Delsarte–Yudin bounds for 27 particles on the sphere S³ with the dome-shaped repulsion max(0, 1 − (r/1.7)²)²

N = 27 classical particles lie on the unit sphere in ℝ⁴, and r is the chord between two. The energy E sums max(0, 1 − (r/1.7)²)² over all 351 pairs, and E₀ is its minimum. Particles may coincide.

Bounds are rounded outwards (lower ones down, upper ones up). Gaps and the slack on the trial come from the printed bounds, and shares of the slack are rounded so that they add up.

Write max(0, 1 − (r/1.7)²)² as f(t), with t = x·y = 1 − r²/2. The zonal polynomials of S³ are P₁ = t, P₂ = (4t² − 1)/3, P₃ = 2t³ − t, P₄ = (16t⁴ − 12t² + 1)/5, P₅ = (16t⁵ − 16t³ + 3t)/3, … By the addition theorem, each structure factor S_k = 1 + (2/27) Σ_pairs P_k(t) is a sum of squares. For h = Σ c_k P_k,
E = 364.5 c₀ − 13.5 h(1) + Σ_pairs (f − h) + 13.5 Σ_(k≥1) c_k S_k,
so E₀ ≥ 364.5 c₀ − 13.5 h(1) if h ≤ f and c₁, c₂, … ≥ 0. Numerically f = 0.207 + 0.452 P₁ + 0.318 P₂ + 0.0429 P₃ − 0.0298 P₄ + 0.0105 P₅ + 0.00405 P₆ + … The negative P₄ term rules out h = f.

Linear programs find h, and interval arithmetic proves h ≤ f. The dual optimum (uncertified) gives a particle w partners at each contact point t, and its first negative S_k shows the least degree worth trying next.
degree | t (w) with w ≥ 0.01 | f(t) | lower bound | next S_k ≤ −0.002 (k ≤ 20) | seconds
1 | −0.038 (26) | 0.079 | 27.7 | S₂ = −7.6 | 0.04
2 | −1 (5), 0.19 (21) | 0, 0.193 | 54.76 | S₃ = −7.7 | 0.04
3 | −1 (3.4), 0 (20.3), 1 (2.4) | 0, 0.095, 1 | 57.988 | – | 0.04

The best of 300 descents puts the particles on 8 sites, to within r = 0.02: 3 sites holding 4 and 5 sites holding 3. Pairs of sites lie at t = −0.995 (×3), −0.994 (×1), −0.066 (×3), −0.030 (×6), −0.003 (×6), 0.035 (×6), 0.078 (×3). Its S_k start 0.011, 0.039, 0.32, 11, 0.20, 3.7. Its verified energy gives 57.988 ≤ E₀ ≤ 58.451. Random positions average 72.52, so the correlation energy (the amount that the upper bound saves) is 14.07. Relative to the correlation energy, the gap is 219% at degree 1, 26% at 2 and 3.3% at 3.

A short certificate is exactly
h = 0.19609 + 0.4631 P₁ + 0.3039 P₂ + 0.0369 P₃,
with h ≤ f proved on 12 subintervals. It has h(1) = 0.99999 against f(1) = 1, so E₀ ≥ 57.974. Its slack on the trial is 0.477. From unrounded values, the S_k supply 81.1% of that, including S₁ (13.9%), S₂ (33.8%) and S₃ (33.4%). The table shares out the rest, assigning the trial's pairs to the nearest local minimum of f − h.
t | P₁, P₂, P₃ | f | h | pairs | share of slack
−1 | −1, 1, −1 | 0 | −0.00001 | 45 | 8.3%
−0.0003 | −0.0003, −0.333, 0.0003 | 0.09471 | 0.09466 | 273 | 10.5%
1 | 1, 1, 1 | 1.00000 | 0.99999 | 33 | 0.1%

The same h gives E₀ ≥ 0.098045N² − 0.499995N for every N.
N | lower | trial's sites × occupancy | upper
25 | 48.778 | 1×4 + 7×3 | 49.054
26 | 53.278 | 2×4 + 6×3 | 53.709
27 | 57.974 | 3×4 + 5×3 | 58.451
28 | 62.867 | 4×4 + 4×3 | 63.281
29 | 67.955 | 5×4 + 3×3 | 68.411

Must particles come close? If all pairs have r ≥ r₀, h ≤ f is only needed there, and degree 20 gives E ≥ 58.142 for r₀ = 0.2, E ≥ 58.399 for r₀ = 0.3 and E ≥ 58.796 for r₀ = 0.4. The last exceeds the upper bound, so every ground state has a pair with r < 0.4.